The ground-state spin of Cr₉Ni₃ as a 12-site fragment of the triangular lattice

Sites 1…5, 8, 10, 11, 12 are Cr³⁺ (s = 3/2); sites 6, 7, 9 are Ni²⁺ (s = 1). H = Σ J Sᵢ·Sⱼ over 18 bonds (model values, cm⁻¹):
J = 20 on 2–6, 3–7, 5–6, 7–8, 9–10, 9–11
J = 8 on 1–2, 1–5, 2–5, 3–4, 3–8, 4–8, 6–7, 6–9, 7–9, 10–11, 10–12, 11–12
Without diagonalizing, which total spin from 1/2 to 33/2 has the least energy E(S)? M is the total Sᶻ.

Bounds are rounded outwards (lower ones down, upper ones up). Differences and the percentage come from the printed bounds.

Lieb–Mattis fails on the loop 1–2–5–1, with its 3 antiferromagnetic bonds. A best collinear state turns 2, 4, 5, 7, 10, 11 down and frustrates 2–5, 3–8, 6–9, 10–11, for an energy −366 + 2×62 = −242 and |M| = 1/2.

S(A) sums the spins on the sites A, and a ⊗ b → c gives the sizes of two spins and of their sum. In a coupled state Sᵢ acts as gᵢS(A) (projection theorem), with g = 1 at first. Joining A to B adds the energy K times the product S(A)·S(B), where K = Σ J gᵢgⱼ over the bonds between them:
  Align S(1,6) to 5/2: g = 2/5 for s = 1 and 3/5 for s = 3/2.
  Align S(2,5) to 3: g = 1/2, inner bonds 8×2.25 = 18.
  Align S(3,8) to 3: g = 1/2, inner bonds 8×2.25 = 18.
  Align S(4,7) to 5/2: g = 2/5 for s = 1 and 3/5 for s = 3/2.
  Align S(9,12) to 5/2: g = 2/5 for s = 1 and 3/5 for s = 3/2.
  Align S(10,11) to 3: g = 1/2, inner bonds 8×2.25 = 18.
  S(9,12) with S(10,11), 5/2 ⊗ 3 → 1/2: product (0.75 − 8.75 − 12)/2 = −10, K = 2×20×(2/5)×(1/2) + 2×8×(1/2)×(3/5) = 12.8, energy −128; g scales by (8.75 − 10)/0.75 = −5/3 and 8/3.
  S(1,6) with S(2,5), 5/2 ⊗ 3 → 1/2: product (0.75 − 8.75 − 12)/2 = −10, K = 2×8×(1/2)×(3/5) + 2×20×(2/5)×(1/2) = 12.8, energy −128; g scales by (8.75 − 10)/0.75 = −5/3 and 8/3.
  S(1,2,5,6) with S(9,10,11,12), 1/2 ⊗ 1/2 → 0: product (0 − 0.75 − 0.75)/2 = −0.75, K = 8×(−2/3)×(−2/3) = 32/9, energy −8/3.
  S(3,8) with S(4,7), 3 ⊗ 5/2 → 1/2: product (0.75 − 12 − 8.75)/2 = −10, K = 2×8×(1/2)×(3/5) + 2×20×(2/5)×(1/2) = 12.8, energy −128.
So min E ≤ 3×18 − 3×128 − 8/3 = −998/3, with S = 1/2 carried by S(3,4,7,8). A matrix-product state certifies E(1/2) ≤ −335.48. Any sector with a lower bound above that is out.

Split H − 22.25M into solvable pieces, whose minima add up to a lower bound. M′ is a piece's own M:
  1.5 S₂·S(1,6) − 3M′ is least at 3/2 ⊗ 5/2 → 1: 1.5×(−5.25) − 3×1 = −10.875; likewise S₃·S(4,7), S₅·S(1,6), S₈·S(4,7), S₁₀·S(9,12) and S₁₁·S(9,12)
  14 S₆·S(2,5) is least at 1 ⊗ 3 → 2: 14×(−4) = −56; likewise S₇·S(3,8) and S₉·S(10,11)
  2.5 S(1,2,5)² − 12.5M′ is least at spin 3/2: 2.5×3.75 − 12.5×(3/2) = −9.375; likewise S(3,4,8)² and S(10,11,12)²
  1.5 S(2,5,6)² − 3M′ is least at spin 0: 1.5×0 − 3×0 = 0; likewise S(3,7,8)² and S(9,10,11)²
  4 S(6,7,9)² − 9.5M′ is least at spin 1: 4×2 − 9.5×1 = −1.5
  1.5 S(1,6)·S(2,5) − 3.75M′ is least at 5/2 ⊗ 3 → 3/2: 1.5×(−8.5) − 3.75×(3/2) = −18.375; likewise S(3,8)·S(4,7) and S(9,12)·S(10,11)
Bonds in several pieces get their full J: 5 + 2×1.5 = 8 on 1–2; 5 + 3 = 8 on 2–5; 14 + 3 + 2×1.5 = 20 on 2–6 (and bonds equivalent by symmetry). The pieces' fields total 12.5 + 3.75 + 2×3 = 22.25 on 1…5, 8, 10, 11, 12; 9.5 + 3.75 + 3×3 = 22.25 on 6, 7, 9. Subtract the squares' s(s+1) terms, 151.125. The sum is −6×10.875 − 3×56 − 3×9.375 − 1.5 − 3×18.375 − 151.125 = −469.125, so at M = S, E(S) ≥ −469.125 + 22.25S. That reaches −335.48 at S ≈ 6.01, and excludes S ≥ 13/2.

A moment bound minimizes ⟨H⟩ requiring only ⟨O†O⟩ ≥ 0 for spin polynomials O of a given degree (at degree 3, scalars and vectors on connected sites), and that S² acts as S(S+1) in the moments used. Optimality adds two facts about a sector's lowest state: ⟨[H, Sᵢ·Sⱼ×Sₖ]⟩ = 0, and ⟨[O, [H, O]]⟩ ≥ 0 for O = Σ c Sᵢ·Sⱼ. Certified bounds on E(S) (costs are for S = 1/2), with a dash where one wasn't run:
S | multiplets | degree 1 (10 moments, <0.1 s) ≥ | degree 2 (184, 0.2 s) ≥ | + optimality (184, 0.3 s) ≥ | + degree 3 (446, 0.7 s) ≥ | trial ≤
1/2 | 52,013 | −441.42 | −336.08 | −336.03 | −335.66 | −335.48
3/2 | 93,919 | −436.49 | −333.18 | −333.12 | −332.49 | −332.27
5/2 | 118,707 | −428.15 | −324.66 | – | – | –
7/2 | 124,298 | −416.30 | −310.93 | – | – | –
9/2 | 113,491 | −400.83 | −293.50 | – | – | –
11/2 | 92,271 | −381.68 | −272.39 | – | – | –
The spins not listed are already excluded.

Degree 1 removes none; degree 2 removes S = 3/2 to 11/2. E(1/2) is enclosed to 0.18 cm⁻¹ (0.054% of 335.48). So the ground state has S = 1/2, as the collinear state suggests. The lowest level of another spin lies between −332.49 + 335.48 = 2.99 and −332.27 + 335.66 = 3.39 cm⁻¹ higher.

Uncertified, symmetrized ⟨Sᵢ·Sⱼ⟩ at S = 1/2 in the last relaxation (trial state in brackets), for one bond of each symmetry class: −2.99 (−2.99) on 1–2, 2.25 (2.25) on 2–5, −1.98 (−1.98) on 2–6, −0.33 (−0.32) on 6–7.